Choosing operators to bound an ionization energy: one C–C σ bond and one C–S σ bond of the molecule C=C(O)CS with its C2–C4 bond stretched to 2.00 Å

The molecule C₃H₆OS (SMILES C=C(O)CS, with its heavy atoms numbered from the left), with its C2–C4 bond stretched from 1.49 to 2.00 Å. Bond lengths in Å: C4–S 1.84. We keep 4 electrons in 4 delocalized RHF/6-31G orbitals, named by their main parts, and freeze the other 44. Filled in the mean field: 1 = σ(C4–S) + σ(C2–C4), 2 = σ(C4–S) − σ(C2–C4). Empty: 3 = σ*(C2–C4) − σ*(C4–S), 4 = σ*(C2–C4) + σ*(C4–S).

Let a_p and b_p remove an up and a down electron from orbital p, and E_pq = a_p†a_q + b_p†b_q. Then H = Σ h_pq E_pq + ½ Σ (pq|rs) (E_pq E_rs − δ_qr E_ps) is defined by these rounded integrals, with h_pq = h_qp and (pq|rs) = (qp|rs) = (rs|pq). Any others are set to zero. That can drop small repulsion integrals. With that and the rounding, this H is only a model of the active space. Energies are in millihartree.
h11 = −1967, h22 = −1716, h33 = −1341, h44 = −1235, h12 = 18, h13 = 175, h14 = −127, h23 = −81, h24 = −100, h34 = −26
(11|11) = 548, (11|22) = 382, (11|33) = 427, (11|44) = 457, (22|22) = 487, (22|33) = 460, (22|44) = 387, (33|33) = 489, (33|44) = 405, (44|44) = 467
(12|12) = 62, (13|13) = 75, (14|14) = 72, (23|23) = 105, (24|24) = 69, (34|34) = 63
(11|12) = 42, (11|13) = −65, (11|14) = 31, (11|23) = 67, (11|24) = 32, (11|34) = −50, (22|12) = −60, (22|13) = −37, (22|14) = 52, (22|23) = −35, (22|24) = 19, (22|34) = 66, (33|12) = −49, (33|13) = −67, (33|14) = 56, (33|23) = −8, (33|24) = 17, (33|34) = 40, (44|12) = 30, (44|13) = −48, (44|14) = 44, (44|23) = 54, (44|24) = 61, (44|34) = −14
(12|13) = 17, (12|14) = −18, (12|23) = 35, (12|24) = 8, (12|34) = −47, (13|14) = −48, (13|23) = −42, (13|24) = −45, (13|34) = 2, (14|23) = −10, (14|24) = 38, (14|34) = 23, (23|24) = 54, (23|34) = −45, (24|34) = 3

Let E₁ be the lowest energy of this finite-basis H for 4 electrons with total spin 0 (sector 1), and E₂ that for 3 electrons with total spin 1/2 (sector 2), in the same orbitals. To bound E₂ − E₁ we need both energies from both sides. ⟨H⟩ is linear in the moments γ_pq = ⟨E_pq⟩ and Γ(pq|rs) = ⟨E_pq E_rs⟩ − δ_qr γ_ps, the spin-free one- and two-electron reduced density matrices (RDMs). As H is real, we can take the state to be real, with γ_pq = γ_qp and Γ(pq|rs) = Γ(rs|pq) = Γ(qp|sr). Minimizing ⟨H⟩ over all values of the moments that meet a chosen set of necessary conditions is a semidefinite program, and gives a lower bound (the variational 2-RDM method, or bootstrap).

Our operators are the excitations E_pq, the triplet excitations M_pq = √6 b_p†a_q, the singlet pairs S_pq = b_q a_p + b_p a_q, the triplet pairs T_pq = √6 a_q a_p, the hole pairs S† and T†, and c_p = √2 a_p and c†. The square roots only clear fractions. Averaging a state over all directions of its spin leaves γ and Γ unchanged, so we always do so, for trial states too. Then γ and Γ determine the averages of our operators' products. Normal ordering gives
⟨M_pq†M_rs⟩ = 3δ_pr γ_qs − Γ(qp|rs) − 2Γ(qs|rp)
⟨S_pq†S_rs⟩ = Γ(pr|qs) + Γ(ps|qr)

The N-representability conditions that we impose are:
- Sum rules, two for the number of electrons and one for the total spin: in sector 1, Σ γ_pp = 4, Σ_r Γ(pq|rr) = 3γ_pq and Σ_r Γ(pr|rq) = 0, and in sector 2, Σ γ_pp = 3, Σ_r Γ(pq|rr) = 2γ_pq and Σ Γ(pq|qp) = 0.
- Box bounds: 0 ≤ γ_pp ≤ 2, 0 ≤ Γ(pp|qq) ≤ 4, and any other γ is within ±1 and Γ within ±2.
- ⟨A†A⟩ ≥ 0 for each single operator A above.
- The square O†O has ⟨O†O⟩ ≥ 0 for every real combination O of the operators in a chosen basis, so that their moment matrix ⟨A†B⟩ is positive semidefinite. It has a block for each type of operator, and the constant 1 counts as type E. Complete blocks give the P (S, T), Q (S†, T†) and G (E, M) conditions.

This H is small enough to diagonalize, so we do that first. To make a trial state for each sector, we take the main kets of its exact lowest state, and optimize and round their amplitudes. Each trial state, which we don't normalize, gives an upper bound. In its kets, pq creates the singlet pair a_p†b_q† + a_q†b_p†, pp creates a_p†b_p†, and a lone p creates a_p†.
ψ₁ = 200|11 22⟩ − 23|11 33⟩ − 12|11 44⟩ − 11|11 34⟩ − 11|22 33⟩ − 10|22 44⟩ − 8|12 33⟩ − 7|12 34⟩ + 7|22 34⟩ + 6|12 44⟩ + 4|33 44⟩ − 3|14 23⟩
Its energy is U₁ ≈ −4970.679, and its correlation energy, counted from its first ket, is 44. The orbitals hold 1.98, 1.95, 0.05 and 0.03 electrons, each rounded separately.

ψ₂ = 200|11 2⟩ − 20|11 3⟩ + 11|14 2⟩ − 11|33 2⟩ − 10|13 2⟩ + 10|23 1⟩ − 9|44 2⟩ − 8|33 1⟩ + 6|13 4⟩ + 6|22 3⟩ + 6|34 2⟩ + 6|44 1⟩ − 4|22 4⟩
Its energy is U₂ ≈ −4435.854, and its correlation energy, counted from the determinant of its most occupied natural orbitals, is 18.5. The orbitals hold 1.96, 0.99, 0.04 and 0.02 electrons, each rounded separately. We also solve each sector with complete blocks beforehand, and use those bounds and the exact energies to decide when to stop.

Each sector's gap is its U minus its lower bound, a gain is a rise of that bound, and the window on E₂ − E₁ is the sum of the two gaps. We use one basis for both sectors. We start with these operators in the basis:
Complete blocks: E, S†, T, T†
The bounds are then −4975.90 and −4458.37.

At each step we look for single operators or groups of up to three that would rule out either sector's minimizer, and shortlist them by cheap estimates that use the trial states. We try each candidate by solving both sectors again, and keep the one that narrows the window most per operator. Those that we show or work through are picked afterwards: the winner, the best for each sector alone, and a sample that favours the better ones. We give each with the lowest eigenvalue that its block would have at each sector's minimizer. It can gain only where that is negative. Choices are made before rounding, and ties or very near ties are broken arbitrarily. Gains, losses and computed bounds follow from the rounded gaps, so a very small gain or loss shows as zero. Moments, matrix entries, weights and other diagnostics are each rounded from unrounded values, so they can disagree in the last digits, or show as zero when small. Numbers are computed in floating point unless they are called proved. Proved bounds are rounded outwards, and their differences come from the printed numbers. By the minimizer we mean the optimal moments, taken near their analytic centre if they aren't unique.

The dual solution is a certificate: it writes ⟨H⟩ as the bound plus nonnegative terms, such as weighted squares. A term's slack is its value in ψ, so the slacks add up to the gap and show where the bound, or ψ, falls short. In a tight certificate, an operator's square can therefore have a large weight only if the operator nearly annihilates ψ. A certificate's split into squares isn't unique, so squares that we quote in different places can come from different splits.

Step 1. The gaps are 5.22 and 22.52. We try 19 candidates, and show 7.
Sector 1. Slack in each block or other part of the certificate, leaving out any that rounds to zero: single operators 0.2, E 2.9, S† 1.8, T 0.2, T† 0.1.
Sector 1. Terms with most slack, taking at most one from each block: the square of S13† + 0.81 S14† + 0.6 S23† + 0.48 S12† + … with weight 28 has 1.2; the square of E34 − 0.97 E23 + 0.86 E22 − 1.74 + … with weight 41 has 0.9.
Sector 2. Slack by part: box bounds 0.4, single operators 0.5, E 17.6, S† 3.4, T 0.6.
Sector 2. Terms with most slack: the square of E23 + 0.7 E24 − 0.39 E13 − 0.37 + … with weight 193 has 13.
Sector 2. The off-diagonal moments that lower the minimizer's energy most, relative to ψ₂, are Γ(23|23) = −0.13 (0.00 in ψ₂; coefficient 105 in ⟨H⟩, counting every term with this moment), Γ(23|24) = −0.08 (0.00 in ψ₂; coefficient 108 in ⟨H⟩), Γ(24|24) = −0.12 (0.00 in ψ₂; coefficient 69 in ⟨H⟩) and Γ(13|13) = −0.18 (−0.11 in ψ₂; coefficient 75 in ⟨H⟩).
The minimizer in sector 2 has Γ(23|23) = −0.13 (0.00 in ψ₂; coefficient 105 in ⟨H⟩), Γ(23|24) = −0.08 (0.00 in ψ₂; coefficient 108 in ⟨H⟩), Γ(22|22) = 0, Γ(33|33) = 0, Γ(33|34) = 0.00, Γ(33|44) = 0.02 and Γ(34|43) = −0.02. For O = S22 + 0.9 S33 + 0.5 S34,
⟨O†O⟩ = 2Γ(22|22) + 1.62Γ(33|33) + 0.25[Γ(33|44) + Γ(34|43)] + 3.6Γ(23|23) + 2Γ(23|24) + 1.8Γ(33|34) = 0.00 + 0.00 + 0.00 − 0.47 − 0.16 + 0.00 = −0.63, against 0.017 in ψ₂.
add | eigenvalue in sector 1 | in sector 2 | gain in sector 1 | in sector 2
M22, M34 | −0.024 | 0.065 | 0.39 | 0.00
S11, S33 | 0.044 | −0.034 | 0.00 | 0.66
S12, S44 | 0.029 | −0.021 | 0.00 | 0.45
S22, S33, S34 | 0.0061 | −0.30 | 0.00 | 8.39
S22, S33, S44 | −0.054 | −0.36 | 0.35 | 5.32
S22, S44 | 0.020 | −0.23 | 0.00 | 2.03
S23, S24 | −0.0093 | 0.011 | 0.23 | 0.00
We keep S22, S33 and S34. Since S33 takes an electron from the nearly empty orbital 3, it nearly annihilates ψ₂, and its square averages to only 0.018 there. The new certificate in sector 2 has S33 in the square of S22 + 0.67 S33 + 0.33 S34, with weight 28, and its cross terms with S33 supply 74 of the coefficient 105 of Γ(23|23) in ⟨H⟩.

Step 2. The gaps are 5.22 and 14.13. We try 15 candidates, and show 4.
Sector 1. Off the diagonal, the energy is lowered most by Γ(13|13) = −0.15 (−0.11 in ψ₁; coefficient 75 in ⟨H⟩), Γ(24|24) = −0.16 (−0.12 in ψ₁; coefficient 69 in ⟨H⟩), γ24 = 0.013 (0.000 in ψ₁; coefficient −200 in ⟨H⟩) and Γ(13|14) = 0.093 (0.069 in ψ₁; coefficient −96 in ⟨H⟩).
The minimizer in sector 1 has Γ(22|22) = 1.947 (1.939 in ψ₁). For A = M22 and B = M21,
⟨A†A⟩ = 3γ22 − 3Γ(22|22) = 0
⟨A†B⟩ = 3γ12 − 3Γ(12|22) = 0.030, ⟨B†B⟩ = 3γ11 − 2Γ(11|22) − Γ(12|21) = 0.10
So O = A − 0.3B has ⟨O†O⟩ = −0.0090, against 0.017 in ψ₁.
add | eigenvalue 1 | eigenvalue 2 | gain 1 | gain 2
M21, M22 | −0.0085 | 2.9 | 0.19 | 0.00
M22, M34 | −0.024 | 0.057 | 0.39 | 0.00
S12 | −0.018 | −0.043 | 0.24 | 0.63
S44 | −0.060 | −0.31 | 0.78 | 4.12
We keep S44. Since S44 takes an electron from the nearly empty orbital 4, it nearly annihilates ψ₂, and its square averages to only 0.011 there. The new certificate in sector 2 has S44 in the square of S44 + 0.84 S33 + 0.81 S22 − 0.46 S34, with weight 14, and its cross terms with S44 supply 46 of the coefficient 69 of Γ(24|24) in ⟨H⟩.

Step 3. The gaps are 4.44 and 10.01. We try 14 candidates, and show 7.
The minimizer in sector 2 has Γ(34|34) = −0.004 (0.002 in ψ₂; coefficient 63 in ⟨H⟩), Γ(13|13) = −0.16 (−0.11 in ψ₂; coefficient 75 in ⟨H⟩), Γ(14|14) = −0.13 (−0.09 in ψ₂; coefficient 72 in ⟨H⟩), Γ(11|11) = 1.94, Γ(33|33) = 0.012 and Γ(44|44) = 0.002. For O = S44 + 0.9 S33 + 0.1 S11,
⟨O†O⟩ = 2Γ(44|44) + 1.62Γ(33|33) + 0.02Γ(11|11) + 3.6Γ(34|34) + 0.4Γ(14|14) + 0.36Γ(13|13) = 0.004 + 0.019 + 0.039 − 0.014 − 0.052 − 0.058 = −0.062, against 0.0006 in ψ₂.
add | eigenvalue 1 | eigenvalue 2 | gain 1 | gain 2
M11, M13, M14 | 0.0094 | −0.015 | 0.00 | 0.09
M12, M21, M22 | −0.0085 | 0.052 | 0.12 | 0.00
S11 | −0.023 | −0.045 | 0.27 | 1.66
S12 | −0.014 | −0.039 | 0.21 | 1.06
S14 | −0.0033 | −0.017 | 0.04 | 0.72
S23 | −0.0024 | −0.0054 | 0.00 | 0.03
S24 | −0.0082 | −0.0088 | 0.15 | 0.24
We keep S11, which takes a singlet pair from σ(C4–S) + σ(C2–C4).

Step 4. The gaps are 4.17 and 8.35. We try 12 candidates, and show 6.
Sector 2. Terms with most slack: the square of E23 − 0.51 E13 + 0.37 E11 − 0.69 + … with weight 175 has 2.3; the square of S12† + 0.36 S11† + 0.21 S14† − 0.09 S34† + … with weight 89 has 1.7.
Sector 2. Off the diagonal, the energy is lowered most by Γ(13|23) = 0.11 (0.04 in ψ₂; coefficient −84 in ⟨H⟩), Γ(13|13) = −0.15 (−0.11 in ψ₂; coefficient 75 in ⟨H⟩) and Γ(14|24) = −0.059 (−0.029 in ψ₂; coefficient 76 in ⟨H⟩).
The minimizer in sector 2 has Γ(13|23) = 0.107 (0.04 in ψ₂; coefficient −84 in ⟨H⟩), Γ(14|23) = 0.02 (−0.03 in ψ₂; coefficient −20 in ⟨H⟩), Γ(11|22) = 1.93, Γ(12|21) = −0.97, Γ(13|24) = 0.08, Γ(33|33) = 0.021, Γ(33|34) = −0.005, Γ(33|44) = 0.018 and Γ(34|43) = −0.014. For O = S33 + S34 − 0.3 S12,
⟨O†O⟩ = 2Γ(33|33) + [Γ(33|44) + Γ(34|43)] + 0.09[Γ(11|22) + Γ(12|21)] + 4Γ(33|34) − 1.2Γ(13|23) − 0.6[Γ(13|24) + Γ(14|23)] = 0.042 + 0.004 + 0.086 − 0.020 − 0.128 − 0.060 = −0.076, against 0.037 in ψ₂.
add | eigenvalue 1 | eigenvalue 2 | gain 1 | gain 2
M11, M13, M33 | 0.013 | −0.0070 | 0.00 | 0.03
M11, M33, M43 | 0.011 | −0.0082 | 0.00 | 0.03
M21, M34, M44 | −0.012 | 0.036 | 0.11 | 0.00
S12 | −0.023 | −0.049 | 0.43 | 1.81
S14 | −0.0026 | −0.0087 | 0.04 | 0.27
S24 | −0.0087 | −0.011 | 0.15 | 0.50
We keep S12, which takes a singlet pair from σ(C4–S) + σ(C2–C4) and σ(C4–S) − σ(C2–C4).

Step 5. The gaps are 3.74 and 6.54. We try 12 candidates, and show 8.
Sector 1. Terms with most slack: the square of E24 + 0.51 E13 + 0.42 E44 − 0.6 + … with weight 44 has 0.9; the square of S13† + 0.77 S14† + 0.66 S23† + 0.63 S12† + … with weight 20 has 0.8.
The minimizer in sector 2 has Γ(13|23) = 0.089 (0.04 in ψ₂; coefficient −84 in ⟨H⟩), Γ(12|23) = −0.035 (−0.009 in ψ₂; coefficient 70 in ⟨H⟩), Γ(11|22) = 1.94, Γ(12|21) = −0.98, Γ(13|22) = −0.119, Γ(22|33) = 0.018, Γ(23|32) = 0.002, Γ(23|33) = −0.001 and Γ(33|33) = 0.026. For O = S23 − 0.6 S33 + 0.3 S12,
⟨O†O⟩ = [Γ(22|33) + Γ(23|32)] + 0.72Γ(33|33) + 0.09[Γ(11|22) + Γ(12|21)] − 2.4Γ(23|33) + 0.6[Γ(12|23) + Γ(13|22)] − 0.72Γ(13|23) = 0.020 + 0.019 + 0.086 + 0.002 − 0.092 − 0.064 = −0.029, against 0.016 in ψ₂.
add | eigenvalue 1 | eigenvalue 2 | gain 1 | gain 2
M11, M22, M33 | −0.0039 | 0.017 | 0.04 | 0.00
M11, M33, M44 | −0.0041 | 0.010 | 0.04 | 0.00
M23, M33, M34 | 0.0066 | −0.0055 | 0.00 | 0.03
M32, M33, M34 | 0.0066 | −0.016 | 0.00 | 0.41
M33, M34, M44 | −0.0035 | −0.0064 | 0.04 | 0.06
M33, M44 | −0.0034 | 0.028 | 0.04 | 0.00
S14 | −0.0018 | −0.010 | 0.04 | 0.54
S23 | −0.012 | −0.036 | 0.13 | 1.73
We keep S23. To see why S23 and S12 go together, note that S23|23 1⟩ = −2 S12|11 2⟩ and S23|13 2⟩ = S12|11 2⟩. In ψ₂, |23 1⟩, |13 2⟩ and |11 2⟩ have amplitudes 10, −10 and 200, so they cancel in S23 + 0.15 S12. Its square averages to 0.0052 in ψ₂, against 0.026 for S23 alone. The new certificate in sector 2 has S23 in the square of S23 − 0.91 S34 − 0.73 S33 + 0.29 S12 + …, with weight 39, and its cross terms with S23 supply −71 of the coefficient −90 of Γ(23|34) in ⟨H⟩.

Step 6. The gaps are 3.61 and 4.81. We try 10 candidates, and show 8.
The minimizer in sector 2 has Γ(24|44) = −0.0087 (−0.002 in ψ₂; coefficient 122 in ⟨H⟩), Γ(23|43) = 0.009 (0.001 in ψ₂; coefficient −90 in ⟨H⟩), Γ(24|42) = −0.012 (−0.006 in ψ₂; coefficient 69 in ⟨H⟩), Γ(22|44) = 0.015, Γ(33|33) = 0.021, Γ(34|34) = −0.001 and Γ(44|44) = 0.010. For O = S24 + 0.5 S44 − 0.3 S33,
⟨O†O⟩ = [Γ(22|44) + Γ(24|42)] + 0.5Γ(44|44) + 0.18Γ(33|33) + 2Γ(24|44) − 1.2Γ(23|43) − 0.6Γ(34|34) = 0.0030 + 0.0050 + 0.0038 − 0.0174 − 0.0108 + 0.0006 = −0.0158, against 0.0029 in ψ₂.
add | eigenvalue 1 | eigenvalue 2 | gain 1 | gain 2
M11, M22 | −0.0067 | 0.069 | 0.23 | 0.00
M11, M22, M44 | −0.0079 | 0.021 | 0.23 | 0.00
M11, M33, M44 | −0.0082 | 0.010 | 0.23 | 0.00
M14, M33, M34 | 0.0072 | −0.0010 | 0.00 | 0.00
M24, M34, M44 | 0.0060 | −0.0020 | 0.00 | 0.00
M33, M44 | −0.0067 | 0.024 | 0.23 | 0.00
S14 | −0.0017 | −0.010 | 0.03 | 0.20
S24 | −0.0024 | −0.019 | 0.07 | 0.55
We keep S24. The operator S24 + 0.5 S23 takes an electron from the combination of orbitals φ4 + 0.5φ3 (where φ_p is orbital p), which holds only 0.008 electrons. So its square averages to only 0.0013 in ψ₂, against 0.0061 for S24 alone. The new certificate in sector 2 has S24 in the square of S24 + 0.88 S44 − 0.84 S33 + 0.59 S23 + …, with weight 23, and its cross terms with S24 supply 80 of the coefficient 122 of Γ(24|44) in ⟨H⟩.

Step 7. The gaps are 3.54 and 4.26. We try 7 candidates, and show 6.
Sector 2. Slack by part: E 2.09, S 0.49, S† 0.68, T 1.00.
Sector 2. Terms with most slack: the square of E23 + 0.59 E12 − 0.58 E13 − 0.46 E14 + … with weight 97 has 1.0; the square of T13 − 0.57 T24 − 0.47 T23 − 0.15 T14 + … with weight 87 has 0.8.
The minimizer in sector 2 has Γ(14|34) = 0.004 (0.009 in ψ₂; coefficient 46 in ⟨H⟩) and Γ(11|33) = 0.029 (0.038 in ψ₂). For A = S13, B = S44, C = S12 and D = S11,
⟨A†A⟩ = Γ(11|33) + Γ(13|31) = 0.032
⟨A†B⟩ = 2Γ(14|34) = 0.0088, ⟨B†B⟩ = 2Γ(44|44) = 0.017
⟨A†C⟩ = Γ(11|23) + Γ(12|31) = −0.090, ⟨B†C⟩ = 2Γ(14|24) = −0.074, ⟨C†C⟩ = Γ(11|22) + Γ(12|21) = 0.96
⟨A†D⟩ = 2Γ(11|13) = −0.281, ⟨B†D⟩ = 2Γ(14|14) = −0.193, ⟨C†D⟩ = 2Γ(11|12) = −0.06, ⟨D†D⟩ = 2Γ(11|11) = 3.86
So O = A + B + 0.2C + 0.1D has ⟨O†O⟩ = −0.019, against 0.0058 in ψ₂.
add | eigenvalue 1 | eigenvalue 2 | gain 1 | gain 2
M11, M22 | −0.0077 | 0.073 | 0.30 | 0.00
M11, M33, M44 | −0.0094 | 0.010 | 0.30 | 0.00
M22, M33, M44 | −0.0090 | 0.024 | 0.30 | 0.00
M32, M33, M34 | 0.0083 | −0.0044 | 0.00 | 0.06
M33, M44 | −0.0077 | 0.024 | 0.30 | 0.00
S13 | −0.0012 | −0.015 | 0.02 | 0.61
We keep S13. Note that S13|13 2⟩ = S11|11 2⟩ and S13|23 1⟩ = −0.5 S11|11 2⟩. In ψ₂, |13 2⟩, |23 1⟩ and |11 2⟩ have amplitudes −10, 10 and 200, so they cancel in S13 + 0.075 S11. Its square averages to 0.014 in ψ₂, against 0.036 for S13 alone. The new certificate in sector 2 has S13 in the square of S13 − 0.67 S24 + 0.59 S44 + 0.14 S11 + 0.13 S12 + …, with weight 44, and its cross terms with S13 supply 11 of the coefficient 34 of Γ(12|31) in ⟨H⟩.

Step 8. The gaps are 3.52 and 3.65. We try 6 candidates.
The minimizer in sector 1 has Γ(11|22) = 3.874 (3.855 in ψ₁). For A = M11 and B = M22,
⟨A†A⟩ = 3γ11 − 3Γ(11|11) = 0.010
⟨A†B⟩ = −Γ(11|22) − 2Γ(12|21) = −0.018, ⟨B†B⟩ = 3γ22 − 3Γ(22|22) = 0.011
So O = A + B has ⟨O†O⟩ = −0.015, against 0.0052 in ψ₁.
add | eigenvalue 1 | eigenvalue 2 | gain 1 | gain 2
M11, M22 | −0.0081 | 0.068 | 0.34 | 0.00
M11, M33, M44 | −0.010 | 0.010 | 0.34 | 0.00
M22, M33, M44 | −0.0095 | 0.022 | 0.34 | 0.00
M32, M33, M34 | 0.0090 | −0.0052 | 0.00 | 0.09
M33, M44 | −0.0081 | 0.022 | 0.34 | 0.00
S14 | −0.0015 | −0.0072 | 0.02 | 0.57
We keep S14. The new certificate in sector 2 has S14 in the square of S14 + 0.66 S13 + 0.49 S22 + 0.08 S12 + …, with weight 66, and its cross terms with S14 supply 11 of the coefficient 64 of Γ(11|24) in ⟨H⟩.

Step 9. The gaps are 3.50 and 3.08. We try 5 candidates.
Sector 2. Slack by part: E 0.66, S 0.86, S† 0.62, T 0.94.
The minimizer in sector 1 has Γ(33|44) = 0.043 (0.013 in ψ₁) and Γ(44|44) = 0.029 (0.016 in ψ₁). For A = M33 and B = M44,
⟨A†A⟩ = 3γ33 − 3Γ(33|33) = 0.015
⟨A†B⟩ = −Γ(33|44) − 2Γ(34|43) = −0.023, ⟨B†B⟩ = 3γ44 − 3Γ(44|44) = 0.015
So O = A + B has ⟨O†O⟩ = −0.016, against 0.0052 in ψ₁.
add | eigenvalue 1 | eigenvalue 2 | gain 1 | gain 2
M11, M22 | −0.0079 | 0.072 | 0.32 | 0.00
M11, M33, M44 | −0.010 | 0.0083 | 0.33 | 0.00
M22, M33, M44 | −0.0094 | 0.022 | 0.33 | 0.00
M32, M33, M34 | 0.0084 | −0.0042 | 0.00 | 0.06
M33, M44 | −0.0079 | 0.022 | 0.33 | 0.00
We keep M33 and M44. The sum M33 + M44 is √6 times the spin-lowering operator of orbital 3 and orbital 4 together, whose spins largely cancel: its square averages to 0.0052 in ψ₁, against 0.035 for M33 alone. The new certificate in sector 1 has M33 in the square of M33 + 0.96 M44, with weight 29.

Step 10. The gaps are 3.17 and 3.08. We try 17 candidates, and show 7.
The minimizer in sector 1 has Γ(33|44) = 0.044 (0.013 in ψ₁) and Γ(44|44) = 0.027 (0.016 in ψ₁). For A = M33, B = M44 and C = M42,
⟨A†A⟩ = 3γ33 − 3Γ(33|33) = 0.01701
⟨A†B⟩ = −Γ(33|44) − 2Γ(34|43) = −0.01777, ⟨B†B⟩ = 3γ44 − 3Γ(44|44) = 0.01856
⟨A†C⟩ = −2Γ(23|34) − Γ(24|33) = −0.001, ⟨B†C⟩ = 3γ24 − 3Γ(24|44) = 0.057, ⟨C†C⟩ = 3γ22 − 2Γ(22|44) − Γ(24|42) = 5.83
So O = A + B − 0.01C has ⟨O†O⟩ = −0.00051, against 0.0058 in ψ₁.
add | eigenvalue 1 | eigenvalue 2 | gain 1 | gain 2
M13, M22, M34 | −0.000018 | −0.0014 | 0.00 | 0.01
M13, M24, M32 | −0.00025 | −0.0052 | 0.00 | 0.08
M13, M34, M41 | −0.000018 | −0.0036 | 0.00 | 0.09
M23 | −0.000064 | 0.022 | 0.00 | 0.00
M32 | −0.000012 | 0.019 | 0.00 | 0.00
M41 | −0.000003 | 0.0050 | 0.00 | 0.00
M42 | −0.00026 | 0.022 | 0.01 | 0.00
We keep M13, M24 and M32. Note that M33|11 3⟩ = M32|11 2⟩. These kets have amplitudes −20 and 200 in ψ₂, so they cancel in M33 + 0.1 M32. Its square averages to 0.056 in ψ₂, against 0.085 for M33 alone. The new certificate in sector 2 has M32 in the square of M33 + 0.91 M13 + 0.75 M44 + 0.15 M32 + …, with weight 11, and its cross terms with M32 supply −10 of the coefficient −16 of Γ(23|33) in ⟨H⟩.

Step 11. The gaps are 3.17 and 3.00. We try 19 candidates, and show 7.
Sector 1. Slack by part: E 0.74, M 0.15, S 0.91, S† 0.97, T 0.20, T† 0.20.
The minimizer in sector 1 has Γ(33|44) = 0.044 (0.013 in ψ₁) and Γ(44|44) = 0.027 (0.016 in ψ₁). For A = M33, B = M44 and C = M42,
⟨A†A⟩ = 3γ33 − 3Γ(33|33) = 0.01722
⟨A†B⟩ = −Γ(33|44) − 2Γ(34|43) = −0.017810, ⟨B†B⟩ = 3γ44 − 3Γ(44|44) = 0.01866
⟨A†C⟩ = −2Γ(23|34) − Γ(24|33) = −0.0019, ⟨B†C⟩ = 3γ24 − 3Γ(24|44) = 0.0517, ⟨C†C⟩ = 3γ22 − 2Γ(22|44) − Γ(24|42) = 5.83
So O = A + B − 0.01C has ⟨O†O⟩ = −0.00015, against 0.0058 in ψ₁.
add | eigenvalue 1 | eigenvalue 2 | gain 1 | gain 2
M21 | −0.000002 | −0.00021 | 0.00 | 0.01
M22, M23, M34 | −0.000050 | −0.010 | 0.01 | 0.53
M23, M31, M42 | −0.051 | −0.0010 | 1.47 | 0.02
M41 | −0.000093 | −0.00082 | 0.01 | 0.03
M41, M42 | −0.017 | −0.00088 | 0.29 | 0.03
M42 | −0.00014 | −0.000055 | 0.01 | 0.00
M43 | −0.000019 | −0.000085 | 0.01 | 0.00
We keep M23, M31 and M42.

With 18 operators added, the gaps are 1.696 and 2.979. We stop here to keep the program small. Complete blocks would leave 1.215 and 2.079. This is what each of the earlier choices is now worth:
operators | loss in sector 1 if removed | in sector 2
S22, S33, S34 | 1.77 | 15.10
S44 | 1.55 | 5.16
S11 | 1.277 | 2.20
S12 | 0.365 | 3.39
S23 | 0.069 | 2.05
S24 | 0.030 | 0.75
S13 | 0.030 | 0.92
S14 | 0.042 | 0.51
M33, M44 | 0.124 | 0.10
M13, M24, M32 | 1.46 | 0.10

The sum-of-squares certificate for the conditions that we chose, rounded to rational numbers and verified in exact arithmetic, proves E₁ ≥ −4972.375. These are some of its main squares:
weight | operator | slack
184 | E23 − 0.45 E22 + 0.43 E24 + 0.89 + … | 0.20
167 | E14 − 0.76 E13 + 0.61 E24 − 0.17 + … | 0.15
62 | S11† + 0.59 S12† + 0.26 S22† + 0.1 S23† + … | 0.03
33 | M23 + 0.71 M24 − 0.5 M13 − 0.18 M32 + … | 0.05

The sum-of-squares certificate for the conditions that we chose, rounded to rational numbers and verified in exact arithmetic, proves E₂ ≥ −4438.833. These are some of its main squares:
weight | operator | slack
166 | E14 − 0.83 E13 + 0.36 E24 − 0.15 E43 + … | 0.17
164 | S34 − 0.35 S23 + 0.2 S14 + 0.19 S33 + … | 0.11
120 | S23 + 0.34 S24 − 0.27 S22 − 0.25 S33 + … | 0.14
79 | S33 + 0.32 S44 + 0.29 S13 − 0.19 S24 + … | 0.17

With the trial states, we have proved −4972.375 ≤ E₁ ≤ −4970.678 and −4438.833 ≤ E₂ ≤ −4435.853, and so 531.845 ≤ E₂ − E₁ ≤ 536.522. In particular, sector 1 is the lower. This holds for this rounded H, and is not a bound for the real molecule. Our earlier diagonalization gave E₂ − E₁ ≈ 534.765.